Weighted Anderson clusters for the spin-½ Heisenberg trimerized chain

Each cell n ∈ ℤ has spins aₙ, bₙ and cₙ of length ½ (ħ = 1), and

H = Σₙ [aₙ·bₙ + bₙ·cₙ + 0.5 cₙ·aₙ₊₁].

Bound the ground-state energy per cell, e, by sharing each coupling among its copies in a finite cluster, equally and then optimally.

Gaps and percentage ranges come from the printed, rounded bounds, and the ranges are rounded outwards (lower ends down, upper ends up).

If the translates of K add up to H, then e is at least K's lowest level. All bounds are verified and rounded outwards. On the consecutive sites a₁, b₁, c₁, a₂ (written a₁…a₂), equal shares give

K = a₁·b₁ + b₁·c₁ + (1/2) c₁·a₂.

For total spin 0, with a₁ + b₁ of length 0 or 1, the matrix is [[−9/8, √3/4], [√3/4, −1/8]]. The sectors of K begin at −(5 + 2√7)/8 ≈ −1.2864 for total spin 0 (2 multiplets), −0.937 for 1 (3) and 0.625 for 2 (1). So e ≥ −1.287.

On a₁…b₂, equal shares give

K = (1/2) (a₁·b₁ + a₂·b₂ + c₁·a₂) + b₁·c₁.

The sectors of K begin at −1.2305 for total spin ½ (5 multiplets), −0.695 for 3/2 (4) and 0.625 for 5/2 (1). So e ≥ −1.231.

The lowest multiplet has ⟨a₁·b₁⟩ = −0.30 and ⟨a₂·b₂⟩ = −0.69. To first order, moving part of a positive coupling to a copy with a higher mean raises the level. Optimizing and rounding gives

K = 0.75 a₁·b₁ + 0.25 a₂·b₂ + b₁·c₁ + 0.5 c₁·a₂.

The sectors of K begin at −1.186 for total spin ½, −0.795 for 3/2 and 0.625 for 5/2. So e ≥ −1.186.

Matrix-product states of bond dimension χ give e ≤ −1.102 (χ = 2), −1.129 (χ = 4), −1.1334 (χ = 8), −1.1340 (χ = 16) and −1.1341 (χ = 32 to 48). For 13 of the 31 clusters tried, picked by their results, the table has the lower bound with equal shares, that level's total spin, and the bound with optimized shares. A gap is the distance to −1.1341 as a fraction of |e| ≈ 1.1341.

cluster | spins | states | equal shares | total spin | gap | optimized | gap | time
a₁…a₂ | 4 | 16 | −1.287 | 0 | 13% | −1.287 | 13% | 0.01 s
c₁…a₃ | 5 | 32 | −1.185 | ½ | 4.5% | −1.185 | 4.5% | 0.01 s
a₁…c₂ | 6 | 64 | −1.247 | 0 | 10% | −1.185 | 4.5% | 0.02 s
a₁…a₃ | 7 | 128 | −1.178 | ½ | 3.9% | −1.161 | 2.4% | 0.03 s
c₁…a₄ | 8 | 256 | −1.196 | 0 | 5.5% | −1.160 | 2.3% | 0.07 s
a₁…c₃ | 9 | 512 | −1.168 | ½ | 3.0% | −1.149 | 1.3% | 0.08 s
a₁…a₄ | 10 | 1024 | −1.182 | 0 | 4.2% | −1.149 | 1.3% | 0.2 s
b₁…b₄ | 10 | 1024 | −1.260 | 0 | 11% | −1.153 | 1.7% | 0.2 s
c₁…c₄ | 10 | 1024 | −1.182 | 0 | 4.2% | −1.149 | 1.3% | 0.2 s
c₁…a₅ | 11 | 2048 | −1.168 | ½ | 3.0% | −1.146 | 1.0% | 0.2 s
b₁…a₅ | 12 | 4096 | −1.222 | 0 | 7.8% | −1.146 | 1.0% | 0.5 s
a₁…a₅ | 13 | 8192 | −1.161 | ½ | 2.4% | −1.1425 | 0.74% | 0.6 s
c₁…a₆ | 14 | 16384 | −1.170 | 0 | 3.2% | −1.1424 | 0.73% | 2 s

So −1.1424 ≤ e ≤ −1.1341. The lower bound comes from the row c₁…a₆, by a separate certificate that is not printed. Optimized, c₁…a₄ already beats the −1.161 of 13 spins with equal shares. The cluster b₁…b₄, which cuts a₁·b₁ on the left and b₄·c₄ on the right, leaves an optimized gap of 0.0189, which is 1.3 times the 0.0149 of a₁…a₄, which cuts c₀·a₁ on the left and a₄·b₄ on the right. On c₁…a₅ optimizing gains 0.022. With the rest kept equal, reweighting aₙ·bₙ and bₙ·cₙ alone recovers 18% of the unrounded gain; cₙ·aₙ₊₁ alone, 78% (separate gains need not add up).

On c₁…a₆, the rounded shares below, listed from left to right, prove e ≥ −1.1433. This cluster's −1.1424 in the table above uses the shares before rounding. At the optimum, some state of the lowest level gives all copies of a term one mean. The means are uncertified.

term | copies' means at equal shares | new shares | common mean at the optimum | trial state
aₙ·bₙ | −0.40, −0.55, −0.43, −0.57 | 0.11, 0.35, 0.39, 0.15 | −0.485 | −0.484
bₙ·cₙ | −0.57, −0.43, −0.55, −0.40 | 0.15, 0.39, 0.35, 0.11 | −0.484 | −0.484
cₙ·aₙ₊₁ | −0.58, −0.18, −0.43, −0.18, −0.58 | 0.01, 0.13, 0.22, 0.13, 0.01 | −0.347 | −0.334

The classical energy is −0.625, so fluctuations deepen it by 81.4 to 82.8%. Linear spin-wave theory gives −1.1004, above [−1.1424, −1.1341].

With coupling J on cₙ·aₙ₊₁, the cluster a₁…b₂ has these rounded best shares. The upper bounds use χ ≤ 16.

J | equal-share bound | shares of aₙ·bₙ | e ≥ | e ≤
0.25 | −1.194 | 0.8, 0.2 | −1.091 | −1.058
0.75 | −1.300 | 0.6, 0.4 | −1.289 | −1.224
1 | −1.402 | 0.5, 0.5 | −1.402 | −1.329
1.5 | −1.678 | 0.35, 0.65 | −1.651 | −1.573